Ground-state conditions that use the Hamiltonian: 4 electrons in 6 orbitals of KO⁻ at 4.55 Å

KO⁻, with its nuclei 4.55 Å apart along z. We keep 4 electrons in 6 localized RHF/def2-TZVP orbitals, and freeze the other 24. Filled in the mean field: 1 = s(O), 2 = σ(K–O). Empty: 3 = σ*(K–O), 4 = px(K), 5 = py(K), 6 = pz(K).

H = Σ h_pq E_pq + ½ Σ (pq|rs)(E_pq E_rs − δ_qr E_ps), where E_pq = a_p†a_q + b_p†b_q, and a and b annihilate up and down electrons. Our bounds are for this finite model, defined by these rounded integrals, with h_pq = h_qp, (pq|rs) = (qp|rs) = (rs|pq) and all others zero. All energies are in millihartree.
h11 = −2206, h22 = −510, h33 = −1366, h44 = −294, h55 = −294, h66 = −345, h12 = −45, h13 = 10, h16 = 39, h23 = 369, h26 = −79, h36 = −17
(11|11) = 793, (11|22) = 186, (11|33) = 684, (11|44) = 106, (11|55) = 106, (11|66) = 136, (22|22) = 147, (22|33) = 186, (22|44) = 147, (22|55) = 147, (22|66) = 152, (33|33) = 639, (33|44) = 115, (33|55) = 115, (33|66) = 141, (44|44) = 179, (44|55) = 156, (44|66) = 155, (55|55) = 179, (55|66) = 155, (66|66) = 178
(12|12) = 17, (13|13) = 135, (16|16) = 2, (23|23) = 70, (24|24) = 29, (25|25) = 29, (26|26) = 32, (34|34) = 6, (35|35) = 6, (36|36) = 5, (45|45) = 12, (46|46) = 12, (56|56) = 12
(11|12) = 6, (11|13) = 5, (11|16) = −32, (11|23) = −201, (11|26) = 35, (11|36) = 20, (22|12) = 4, (22|13) = −9, (22|16) = −3, (22|23) = −14, (22|26) = 7, (22|36) = 2, (33|12) = 8, (33|13) = −4, (33|16) = −26, (33|23) = −182, (33|26) = 31, (33|36) = 19, (44|12) = 1, (44|13) = −7, (44|23) = 18, (44|26) = 1, (44|36) = −1, (55|12) = 1, (55|13) = −7, (55|23) = 18, (55|26) = 1, (55|36) = −1, (66|12) = 4, (66|13) = −11, (66|23) = 6, (66|36) = −2
(12|13) = −47, (12|16) = −1, (12|23) = −3, (12|26) = 3, (12|36) = 2, (13|16) = 2, (13|23) = 1, (13|26) = −3, (13|36) = −6, (14|24) = −1, (15|25) = −1, (16|23) = 9, (16|26) = −1, (16|36) = −1, (23|26) = −12, (23|36) = −7, (24|34) = 13, (25|35) = 13, (26|36) = 10

We want to raise a lower bound on the energy E of the lowest singlet by using that it is an eigenstate, and not just any state. The variational 2-RDM (two-electron reduced density matrix) lower bound, or bootstrap, is a semidefinite program. Its unknowns are the one- and two-body moments (expectation values), and it minimizes ⟨H⟩ under conditions that the true state meets. The moments that it finds, the minimizer, need not be those of any state. They can be taken real, and averaged over spin rotations and the changes of orbitals' signs that leave H unchanged. They obey the sum rules ⟨N⟩ = 4, ⟨E_pq N⟩ = 4⟨E_pq⟩ and ⟨S²⟩ = 0, with ⟨b_p†a_q S₊⟩ = 0 since S₊ = Σ a_p†b_p annihilates a singlet. The usual conditions are ⟨O†O⟩ ≥ 0 for every O that removes two electrons (the P condition), adds two (Q) or moves one (G), and each splits into a singlet and a triplet block by the spin of O. We first tried the removal, attachment and spin-flip conditions below on top of P, Q and G, with thresholds just under the exact ones, but together they closed only 1% of the gap. So, to give them more to do, we start with G alone. At each step we try further conditions, going on to larger ones, up to a limit, if none gains much. We shortlist them by their results, and from that list keep the cheapest that gains at least three quarters as much as the best.

For orbital 1, say, α1 = a1†a1, β1 = b1†b1, α1′ = 1 − α1, n1 = E11, m1 = 2 − n1, S1 is its spin, and z1, s1 and d1 project on zero, single and double occupation. A configuration lists the number of electrons in each orbital. The upper bound comes from a trial state, here the lowest singlet eigenvector, at −3829.309. Its main configurations, with their weights rounded down, are 220000 70.9%, 211000 11.2%, 201001 7.5%, 202000 6.8%, 200002 1.5%, 200200 0.48%. Numbers are computed in floating point unless they are called proved. Proved bounds are rounded outwards. Unproved energies and gains can be off by 1 in their last digit, as we round them so that they add up. Working uses the printed numbers, an expectation value given without working uses the unrounded moments, and a 0 may be a small number rounded.

Erdahl's T1 condition is ⟨O†O + OO†⟩ ≥ 0 for any sum O of products of three annihilators. The three-body terms cancel.
If O takes the state into sectors whose energies are all at least E + Δ, then ⟨O†[H, O]⟩ ≥ Δ⟨O†O⟩. With O a combination of single annihilators (removal) or creators (attachment), this is a matrix condition on the two-body moments, as in the extended Koopmans theorem. For spin flips, O is a combination of the a_p†b_q, and we add the same inequality for O†, which cancels the three-body terms.

We need proved thresholds Δ. The trial state proves E ≤ −3829.308, and P, Q, G and all of T1 prove these bounds on the neighbouring sectors, all rounded outwards.
Removing an electron gives a doublet, at least −3794.854. So removal energies are at least −3794.854 − (−3829.308) ≥ 34.
Adding an electron gives a doublet, at least −3714.112. So attachment energies are at least −3714.112 − (−3829.308) ≥ 115.
Flipping a spin gives a triplet, at least −3819.443. So spin-flip energies are at least −3819.443 − (−3829.308) ≥ 9.

Step 1. G alone gives −3909.925, which leaves a gap of 80.616. We show a few of the moments, rounded, in units of 10⁻³. We mostly pick ones that differ a lot from the trial state's, or that a test below depends on.
moment | meaning | trial state | minimizer
d5 | py(K) doubly occupied | 5 | −7
m2 | holes in σ(K–O) | 456 | 809
m2n5 | holes in σ(K–O) times electrons in py(K) | 20 | 269
S3·S4 | spin correlation of σ*(K–O) and px(K) | 0 | −95
S3·S5 | spin correlation of σ*(K–O) and py(K) | 0 | −95
E32 | an electron from σ(K–O) to σ*(K–O) | −287 | 117
E31² | a pair from s(O) to σ*(K–O) | −106 | −198
Against the trial state, the minimizer changes the terms of H that move no electrons by −10.30. Among the others, it saves most on moving an electron from σ(K–O) to σ*(K–O) (−42.50).

The largest Δ at which each condition holds in the trial state is 36 for removal, 144 for attachment and 10 for spin flips, and in the minimizer 48, 177 and 1. That leaves out the eigenvectors of the right-hand side's matrix with eigenvalues under 0.0001.

At each step we search separately for broken removal, attachment and spin-flip inequalities, and reserve up to two numbered tests for them in this step, and up to one in each later step, even if other kinds of test promise more. To find the other numbered tests, we scan thousands of simple inequalities at the minimizer, and pick a few that it breaks, favouring short ones with a large estimated gain.

(1) This tests the energy of flipping a spin in px(K) and py(K), with O = a4†b4 + a5†b5. We write out the commutator's largest terms, with the moments as plain numbers, and add the others last.
⟨[O†, [H, O]]⟩ = ⟨−(104/3) E42E34 − (104/3) E52E35 + 16 S3·S4 + 16 S3·S5 + (232/3) S2·S5 + (232/3) S2·S4 − (52/3) E32n5 + …⟩ = −(104/3)(−0.0522) − (104/3)(−0.0522) + 16(−0.0952) + 16(−0.0952) + (232/3)(−0.0121) + (232/3)(−0.0121) − (52/3)(−0.0472) + 1.24 ≈ 0.76
⟨O†O + OO†⟩ = ⟨n4 + n5 − 2 d4 − 2 d5 + (8/3) S4·S5⟩ = 0.2683
With Δ = 9, ⟨[O†, [H, O]]⟩ − Δ⟨O†O + OO†⟩ = 0.76 − 9(0.2683) ≈ −1.65, which is impossible. The trial state gives 0.

(2) X = β2′ − α5 − β5 takes integer values, so X(X − 1) ≥ 0.
⟨½X(X − 1)⟩ = ⟨α5 + β5 − β2′α5 − β2′β5 + α5β5⟩ = 49 + 49 − 63 − 71 + (−7) = −43, which is impossible. The trial state gives 5.

T2 is like T1, but for products of a creator followed by two annihilators. Braces limit O to some orbitals. Doublet or quartet limits O to that spin. We can ask that a few orbitals have a positive reduced density matrix, with only the electron numbers and spins that the other orbitals can complete. Its higher moments are new unknowns, shared with any other condition on those orbitals.
A condition's cost is its number of Lagrange multipliers: one for an equation or inequality, and r(r + 1)/2 for each spin block with r rows, which makes 2034 for P, Q and G. Its least eigenvalue is that of its matrix at the current minimizer, in the moments' units, with a row for each distinct product of operators. Its gain is the rise in the bound when we add it and solve again. A density matrix has a row for each allowed state. Higher moments are chosen to make the least eigenvalue as large as possible, even where kept conditions share them.
To search for good orbitals for a type of condition, we estimate the gains of many choices, solve with up to three of the most promising, and list the best. Other candidates may just take the orbitals of a numbered test. In all we solve with 13 conditions, and list 11.
condition | cost | least eigenvalue | gain
(2) alone | 1 | – | 1.197
(1) alone | 1 | – | 0.240
density matrix of {2,5} | 15 | −17 | 2.930
removal energies ≥ 34 | 21 | – | 0.000
attachment energies ≥ 115 | 21 | – | 0.000
quartet T2 on {2,4,6} | 45 | −82 | 3.370
triplet P | 120 | −30 | 11.661
triplet Q | 120 | −5.4 | 3.569
singlet P | 231 | −239 | 40.926
singlet Q | 231 | −39 | 10.005
spin-flip energies ≥ 9 | 666 | – | 11.145
We keep singlet P, and the gap falls to 39.690.

Step 2.
moment | meaning | trial state | minimizer
n3 | electrons in σ*(K–O) | 337 | 556
m1n3 | holes in s(O) times electrons in σ*(K–O) | 19 | 190
S2·S3 | spin correlation of σ(K–O) and σ*(K–O) | −86 | −206
E32 | an electron from σ(K–O) to σ*(K–O) | −287 | 9
E32m1 | an electron from σ(K–O) to σ*(K–O), times holes in s(O) | −1 | −45

(3) This tests the energy of removing an electron from σ(K–O) and σ*(K–O), with O = 5 b2 + 2 b3.
⟨O†[H, O]⟩ = ⟨−3203 n3 + 1699.5 m2n3 + 1667.5 m2 − 3535 z2 + 1812 E32m2 − 1458 E32n3 − 3410 n6 + …⟩ = −3203(0.5555) + 1699.5(0.7299) + 1667.5(0.6395) − 3535(0.1629) + 1812(0.2258) − 1458(0.224) − 3410(0.0587) + 711.85 ≈ 545.95
⟨O†O⟩ = ⟨25 − (25/2) m2 + 2 n3 + 10 E32⟩ = 18.2087
With Δ = 34, ⟨O†[H, O]⟩ − Δ⟨O†O⟩ = 545.95 − 34(18.2087) ≈ −73.15, which is impossible. The trial state gives 72.81. Mixing in 73.15/145.96 ≈ 50% of the trial state would repair it, so alone it can close at most that much of the gap.

(4) This tests the amplitude for moving an electron from σ(K–O) to σ*(K–O) with the Q operators u = a1†b3† and v = a1†b2†.
⟨u†u⟩ = ⟨α1′β3′⟩ = ⟨α1′ − α1′β3⟩ = 26 − 47 = −21, which is already impossible
⟨v†v⟩ = ⟨α1′β2′⟩ = 23
⟨u†v⟩ = ⟨−b3†b2α1′⟩ = 11
For O = 3u − v, ⟨O†O⟩ = 9(−21) + 23 − 6(11) = −232, which is impossible. The trial state gives 5.3.

The stability condition is ⟨[O†, [H, O]]⟩ ≥ 0 for every combination O of the E_pq, which keeps N and S and so can't lower the energy.
We solve with 13 conditions, and list 11.
condition | cost | least eigenvalue | gain
(3) alone | 1 | – | 0.576
attachment energies ≥ 115 | 21 | – | 0.000
removal energies ≥ 34 | 21 | – | 3.230
quartet T2 on {1,2,3} | 45 | −36 | 2.640
density matrix of {1,2,3} | 91 | −5.7 | 39.442
triplet Q | 120 | −25 | 23.368
triplet P | 120 | −11 | 24.799
(4) for every choice of orbitals | 120 | – | 21.667
singlet Q | 231 | −55 | 27.628
stability condition | 666 | – | 0.000
spin-flip energies ≥ 9 | 666 | – | 5.623
The last addition has raised the gain of removal energies ≥ 34 from 0.000 to 3.230. We keep the density matrix of {1,2,3}, and the gap falls to 0.248.

Step 3. The unit is now 10⁻⁵.
moment | meaning | trial state | minimizer
S3·S4 | spin correlation of σ*(K–O) and px(K) | 0 | −31
S3·S6 | spin correlation of σ*(K–O) and pz(K) | −5780 | −5591
E31² | a pair from s(O) to σ*(K–O) | −10603 | −10905
E32n6 | an electron from σ(K–O) to σ*(K–O), times electrons in pz(K) | −1198 | −1410
E62E36 | electrons from σ(K–O) to pz(K) and from pz(K) to σ*(K–O) | −1165 | −863

(5) This tests the amplitude for moving an electron from σ(K–O) to σ*(K–O) with the P operators u = a2a6, v = a3a6 and w = a1a6.
⟨u†u⟩ = ⟨α2α6⟩ = ⟨α6 − α2′α6⟩ = 5542 − 5447 = 95
⟨v†v⟩ = ⟨α3α6⟩ = 47
⟨w†w⟩ = ⟨α1α6⟩ = ⟨α6 − α1′α6⟩ = 5542 − 135 = 5407
⟨u†v⟩ = ⟨a3†a2α6⟩ = −91
⟨u†w⟩ = ⟨a2†a1α6⟩ = 552
⟨v†w⟩ = ⟨a3†a1α6⟩ = 148
For O = 7u + 7v − w, ⟨O†O⟩ = 49(95) + 49(47) + 5407 + 98(−91) − 14(552) − 14(148) = −6353, which is impossible. The trial state gives 1587. So alone it can close at most 6353/7940 ≈ 80% of the gap.

We solve with 10 conditions, and list 8.
condition | cost | least eigenvalue | gain
(5) alone | 1 | – | 0.026
attachment energies ≥ 115 | 21 | – | 0.000
removal energies ≥ 34 | 21 | – | 0.000
quartet T2 on {1,2,6} | 45 | −32 | 0.020
triplet Q | 120 | 4.8 | 0.000
triplet P | 120 | −69 | 0.107
singlet Q | 231 | −58 | 0.029
spin-flip energies ≥ 9 | 666 | – | 0.000
The last addition has cut the gain of removal energies ≥ 34 from 3.230 to 0.000. We keep triplet P, and the gap falls to 0.141.

Step 4.
moment | meaning | trial state | minimizer
d4 | px(K) doubly occupied | 493 | 513
d5 | py(K) doubly occupied | 493 | 513
n3 | electrons in σ*(K–O) | 33677 | 33531
S2·S3 | spin correlation of σ(K–O) and σ*(K–O) | −8560 | −8497
E31² | a pair from s(O) to σ*(K–O) | −10603 | −10743
Against the trial state, the minimizer changes the terms of H that move no electrons by +0.088. Among the others, it saves most on moving a pair from s(O) to σ*(K–O) (−0.189), then an electron from s(O) to pz(K) (−0.152), then a pair from σ(K–O) to pz(K) (−0.112).

(6) This tests the amplitude for moving an electron from s(O) to σ(K–O) with the T2 operators u = b4†a2a4, v = b5†a2a5, w = b4†a1a4 and x = b5†a1a5, writing (u,v) for ⟨u†v + vu†⟩.
(u,u) = ⟨α2α4β4′ + α2′α4′β4⟩ = ⟨α4 − α2′α4 + α2′β4 − α4β4⟩ = 514 − 513 + 512 − 513 = 0
(v,v) = ⟨α2α5β5′ + α2′α5′β5⟩ = ⟨α5 − α2′α5 + α2′β5 − α5β5⟩ = 514 − 513 + 512 − 513 = 0
(w,w) = ⟨α1α4β4′ + α1′α4′β4⟩ = ⟨α4 − α1′α4 + α1′β4 − α4β4⟩ = 514 − 5 + 6 − 513 = 2
(x,x) = ⟨α1α5β5′ + α1′α5′β5⟩ = ⟨α5 − α1′α5 + α1′β5 − α5β5⟩ = 514 − 5 + 6 − 513 = 2
(u,v) = ⟨−a4†b5†b4a5⟩ = 0
(u,w) = ⟨a2†a1α4 − a2†a1β4⟩ = 20 − 24 = −4
(u,x) = 0
(v,w) = 0
(v,x) = ⟨a2†a1α5 − a2†a1β5⟩ = 20 − 24 = −4
(w,x) = ⟨−a4†b5†b4a5⟩ = 0
For O = 2u + 2v + w + x, (O,O) = 4(0) + 4(0) + 2 + 2 + 8(0) + 4(−4) + 4(0) + 4(0) + 4(−4) + 2(0) = −28, which is impossible. The trial state gives 0.

Three sets in braces give the orbitals for each of O's three factors.
We solve with 17 conditions, and list 11.
condition | cost | least eigenvalue | gain
(6) alone | 1 | – | 0.002
removal energies ≥ 34 | 21 | – | 0.000
attachment energies ≥ 115 | 21 | – | 0.000
quartet T2 on {1,2,6} | 45 | −30 | 0.017
triplet Q | 120 | 11 | 0.000
quartet T2 on {1,2,6}†{1,3,6}{2,3,6} | 171 | −36 | 0.082
T1 on {1,2,3,6} | 220 | −83 | 0.063
singlet Q | 231 | −78 | 0.034
density matrices of {1,2,5}, {1,2,6} and {1,3,6} | 273 | −4.8 | 0.090
quartet T2 on {1,2,3,6} | 300 | −74 | 0.111
spin-flip energies ≥ 9 | 666 | – | 0.000
We keep the density matrices of {1,2,5}, {1,2,6} and {1,3,6}, and the gap falls to 0.051.

Step 5. The unit is now 10⁻⁶.
moment | meaning | trial state | minimizer
d4 | px(K) doubly occupied | 4928 | 5015
n3 | electrons in σ*(K–O) | 336767 | 335761
S3·S4 | spin correlation of σ*(K–O) and px(K) | 0 | 22
S3·S6 | spin correlation of σ*(K–O) and pz(K) | −57797 | −57387
E62² | a pair from σ(K–O) to pz(K) | −208267 | −210324

(7) The spin of σ*(K–O) can couple to px(K) only while that holds one electron, and S3·S4 is −¾ in a singlet and ¼ in a triplet. So S3·S4 ≤ ¼ s4.
⟨¼ s4 − S3·S4⟩ = ¼(6) − 22 = −20.5, which is impossible. The trial state gives 0.

We solve with 12 conditions, and list 10.
condition | cost | least eigenvalue | gain
(7) alone | 1 | – | 0.000
attachment energies ≥ 115 | 21 | – | 0.000
removal energies ≥ 34 | 21 | – | 0.000
(7) for every choice of orbitals | 30 | – | 0.001
quartet T2 on {2,3,6} | 45 | −90 | 0.005
triplet Q | 120 | 141 | 0.000
singlet Q | 231 | −220 | 0.020
density matrices of {1,3,4}, {2,3,6} and {3,4,6} | 273 | −12 | 0.012
quartet T2 on {1,2,3,6} | 300 | −308 | 0.030
spin-flip energies ≥ 9 | 666 | – | 0.000
We keep quartet T2 on {1,2,3,6}, and the gap falls to 0.021.

How much does the threshold matter? The least spin-flip energy, from the sectors' lowest eigenvalues, is 9.9. We impose the spin-flip condition with several thresholds, valid or not.
Δ | bound at the start | with our other additions
−191 | −3909.925 | −3829.330
9 | −3898.780 | −3829.329
14 | −3888.635 | −3827.633
39 | −3850.012 | −3787.259
109 | over 100 above the trial state | over 100 above the trial state
From Δ = 14 on, a result lies above the trial state's −3829.309. So a threshold that is only guessed can give a false bound.

T2′ extends T2 by letting each of its two squares add its own single annihilators, on any of the same orbitals, to O.
Our five additions cost 1015. Leaving out each addition in turn would lose 4.927, 5.790, 0.014, 0.009 and 0.030. For comparison, P, Q and G leave 2.125 alone, or 0.717 with all of T2′.

For the conditions that we kept, the Lagrange multipliers write H as a constant plus terms with nonnegative expectation values (a sum-of-squares certificate, too long to print). Rounding them and the trial state, checking in exact arithmetic and rounding the result outwards proves −3829.330 ≤ E ≤ −3829.308.
Evaluating the certificate in the trial state shows where the remaining gap is, rounded so as to add up: 0.006 in G, 0.002 in singlet P, 0.004 in the density matrix of {1,2,3}, 0.001 in triplet P, 0.005 in the density matrices of {1,2,5}, {1,2,6} and {1,3,6} and 0.003 in quartet T2 on {1,2,3,6}.